Limits on short-range order in an alloy on the trellis lattice

The infinite trellis lattice has sites (0,0), (0,1), repeated with periods (2,0) and (1,2), with metric R² = x² + 3y². A fraction θ of the sites hold solute atoms (n = 1), and the rest host atoms (n = 0). Each symmetry class of pairs has a mean P = ⟨nᵢnⱼ⟩ and a Warren–Cowley parameter α = (P − θ²)/(θ − θ²).

class | R² | example | pairs per site
1 | 3 | (0,0) to (0,1) | 1/2
2 | 4 | (1,−1) to (0,0) | 1
2′ | 4 | (0,0) to (2,0) | 1
5 | 13 | (0,0) to (1,2) | 2

Bound α₅ from both sides, over all arrangements with (θ, α₁, α₂, α₂′) = (1/2, −0.3, 0.7, 0.4), (2/5, −0.25, 0.2, −0.6), (1/3, 0, −0.2, −0.05), (1/6, −0.2, 0.1, 0.6) or (1/4, 0.25, −0.3, −0.1).

An inequality that holds in every state of a small cluster can be averaged over all the cluster's symmetry images. That makes it a linear constraint on the moments (θ, P₁, P₂, P₂′, P₅) in any configuration, periodic or not. Below, a, b, c, … are the values on a cluster's sites, in order, and brackets give the classes of their pairs. Coexisting domains of periodic structures attain any weighted mean of their moments.

For (1/2, −0.3, 0.7, 0.4), P = (1 + α)/4.
Trivially P₁ ≥ 0, so α₁ ≥ −1. Let I be solute atoms only where y ≡ 0 mod 2 (2-site cell), with moments (1/2, 0, 0, 1/2, 1/2). Pure I attains it.
On the pair a (0,0), b (0,1) [in class 1], L₁ = ⟨b(1−a)⟩ = θ − P₁ ≥ 0.
P₁ = θ − L₁ ≤ 1/2, so α₁ ≤ 1. Let II be the pure host, with moments (0, 0, 0, 0, 0). Let III be the pure solute, with moments (1, 1, 1, 1, 1). The mixture (1/2) II + (1/2) III attains it.

Now fix α₁ = −0.3, so that P₁ = 7/40.
Trivially P₂ ≥ 0, so α₂ ≥ −1. Let IV be solute atoms only where x ≡ 0 mod 2 (4-site cell), with moments (1/2, 1/2, 0, 1/2, 0). The mixture (13/20) I + (7/20) IV attains it.
On (1,−1), (0,0) [in class 2], L₂ = ⟨a(1−b)⟩ = θ − P₂ ≥ 0.
P₂ = θ − L₂ ≤ 1/2, so α₂ ≤ 1. Let V be solute atoms only where x + y ≡ 0 mod 2 (4-site cell), with moments (1/2, 0, 1/2, 1/2, 0). The mixture (7/40) II + (13/20) V + (7/40) III attains it.

Now fix α₂ = 0.7, so that P₁ = 7/40 and P₂ = 17/40.
On the equilateral triangle a (1,−1), b (0,0), c (2,0) [ab, ac in class 2; bc in 2′], the integer N = b+c−a has ⟨N⟩ = θ and ⟨N²⟩ = 3θ − 4P₂ + 2P₂′, so N(N−1) ≥ 0 gives L₃ = θ − 2P₂ + P₂′ ≥ 0.
P₂′ = 2P₂ + L₃ − θ ≥ 7/20, so α₂′ ≥ 2/5. Let VI be solute atoms only where 2x − y ≡ 0, 3 mod 8 (4-site cell), with moments (1/2, 0, 1/4, 0, 1/4). The mixture (7/40) II + (3/10) VI + (7/20) V + (7/40) III attains it.
On (0,0), (2,0) [in class 2′], L₄ = ⟨b(1−a)⟩ = θ − P₂′ ≥ 0.
P₂′ = θ − L₄ ≤ 1/2, so α₂′ ≤ 1. The mixture (7/40) II + (3/20) I + (1/2) V + (7/40) III attains it.

Now fix α₂′ = 0.4, so that P₁ = 7/40, P₂ = 17/40 and P₂′ = 7/20.
On (0,0), (0,1), (1,2) [ab in 1; bc in 2; ac in 5], (a−b+c)(a−b+c−1) ≥ 0 gives L₅ = θ − P₁ − P₂ + P₅ ≥ 0.
P₅ = P₁ + P₂ + L₅ − θ ≥ 1/10, so α₅ ≥ −3/5. Let VII be solute atoms only where 2x − y ≡ 0, 7 mod 8 (4-site cell), with moments (1/2, 1/2, 1/4, 0, 1/4). The mixture (1/40) II + (13/20) V + (3/10) VII + (1/40) III attains it.
On the sites of L₅, (a+b−c)(a+b−c−1) ≥ 0 gives L₆ = θ + P₁ − P₂ − P₅ ≥ 0.
P₅ = θ + P₁ − P₂ − L₆ ≤ 1/4, so α₅ ≤ 0. The mixture (7/40) II + (3/10) VI + (7/20) V + (7/40) III attains it. These bounds on α₅ span 30% of a lone pair's range, −1 to 1.

For (2/5, −0.25, 0.2, −0.6), P = (4 + 6α)/25, so P₁ = 1/10, P₂ = 26/125 and P₂′ = 2/125.
On (1,−2), (0,0), (2,0) [bc in 2′; ab, ac in 5], (a+b+c−1)(a+b+c−2) ≥ 0 gives L₇ = 1 − 3θ + P₂′ + 2P₅ ≥ 0.
P₅ = (3θ + L₇ − 1 − P₂′)/2 ≥ 23/250, so α₅ ≥ −17/60. Let VIII be solute atoms only where 2x + 3y ≡ 0, 1 mod 6 (6-site cell), with moments (1/3, 0, 1/6, 0, 0). The mixture (3/5) VIII + (21/125) VI + (4/125) V + (1/5) VII attains it.
On the sites of L₇, (b+c−a)(b+c−a−1) ≥ 0 gives L₈ = θ + P₂′ − 2P₅ ≥ 0.
P₅ = (θ + P₂′ − L₈)/2 ≤ 26/125, so α₅ ≤ 1/5. The mixture (27/125) II + (3/5) VI + (21/125) VII + (2/125) III attains it. These bounds on α₅ span 29% of a lone pair's range, −2/3 to 1.

For (1/3, 0, −0.2, −0.05), P = (1 + 2α)/9, so P₁ = 1/9, P₂ = 1/15 and P₂′ = 1/10.
Trivially P₅ ≥ 0, so α₅ ≥ −1/2. Let IX be solute atoms only at (0,0), (2,1), with periods (4,0), (2,4) (8-site cell), with moments (1/4, 0, 0, 0, 0). Let X be solute atoms only where y ≡ 0 mod 3 (6-site cell), with moments (1/3, 0, 0, 1/3, 0). Let XI be solute atoms only where x ≡ 0 mod 3 (6-site cell), with moments (1/3, 1/3, 0, 0, 0). The mixture (2/45) IX + (4/15) X + (1/3) VIII + (1/3) XI + (1/45) V attains it.
P₅ = (θ + P₂′ − L₈)/2 ≤ 13/60, so α₅ ≤ 19/40. Let XII be solute atoms only where 2x − y ≡ 0, 1 mod 6 (6-site cell), with moments (1/3, 0, 0, 0, 1/6). The mixture (7/30) II + (3/10) XII + (1/5) I + (2/45) VI + (2/9) VII attains it. These bounds on α₅ span 65% of a lone pair's range, −1/2 to 1.

For (1/6, −0.2, 0.1, 0.6), P = (1 + 5α)/36, so P₁ = 0, P₂ = 1/24 and P₂′ = 1/9.
Trivially P₅ ≥ 0, so α₅ ≥ −1/5. The mixture (35/72) II + (2/9) IX + (5/24) X + (1/12) V attains it.
P₅ = θ + P₁ − P₂ − L₆ ≤ 1/8, so α₅ ≤ 7/10. The mixture (2/3) II + (7/36) I + (1/9) VI + (1/36) V attains it. These bounds on α₅ span 75% of a lone pair's range, −1/5 to 1.

For (1/4, 0.25, −0.3, −0.1), P = (1 + 3α)/16, so P₁ = 7/64, P₂ = 1/160 and P₂′ = 7/160.
Trivially P₅ ≥ 0, so α₅ ≥ −1/3. The mixture (51/320) II + (43/80) IX + (69/320) XI + (1/80) V + (3/40) IV attains it.
On a (0,0), b (0,1), c (−1,2), d (1,2) [ab in 1; bc, bd in 2; cd in 2′; ac, ad in 5], N = b+c+d−a has ⟨N⟩ = 2θ and ⟨N²⟩ = 4θ − 2P₁ + 4P₂ + 2P₂′ − 4P₅, so N(N−1) ≥ 0 gives L₉ = θ − P₁ + 2P₂ + P₂′ − 2P₅ ≥ 0.
P₅ = (θ − P₁ + 2P₂ + P₂′ − L₉)/2 ≤ 63/640, so α₅ ≤ 23/120. The mixture (49/160) II + (93/320) XII + (93/320) XI + (7/80) I + (1/40) VII attains it. These bounds on α₅ span 39% of a lone pair's range, −1/3 to 1.

The searches whose results were kept took under 0.01 s, with candidate clusters and inequalities already listed.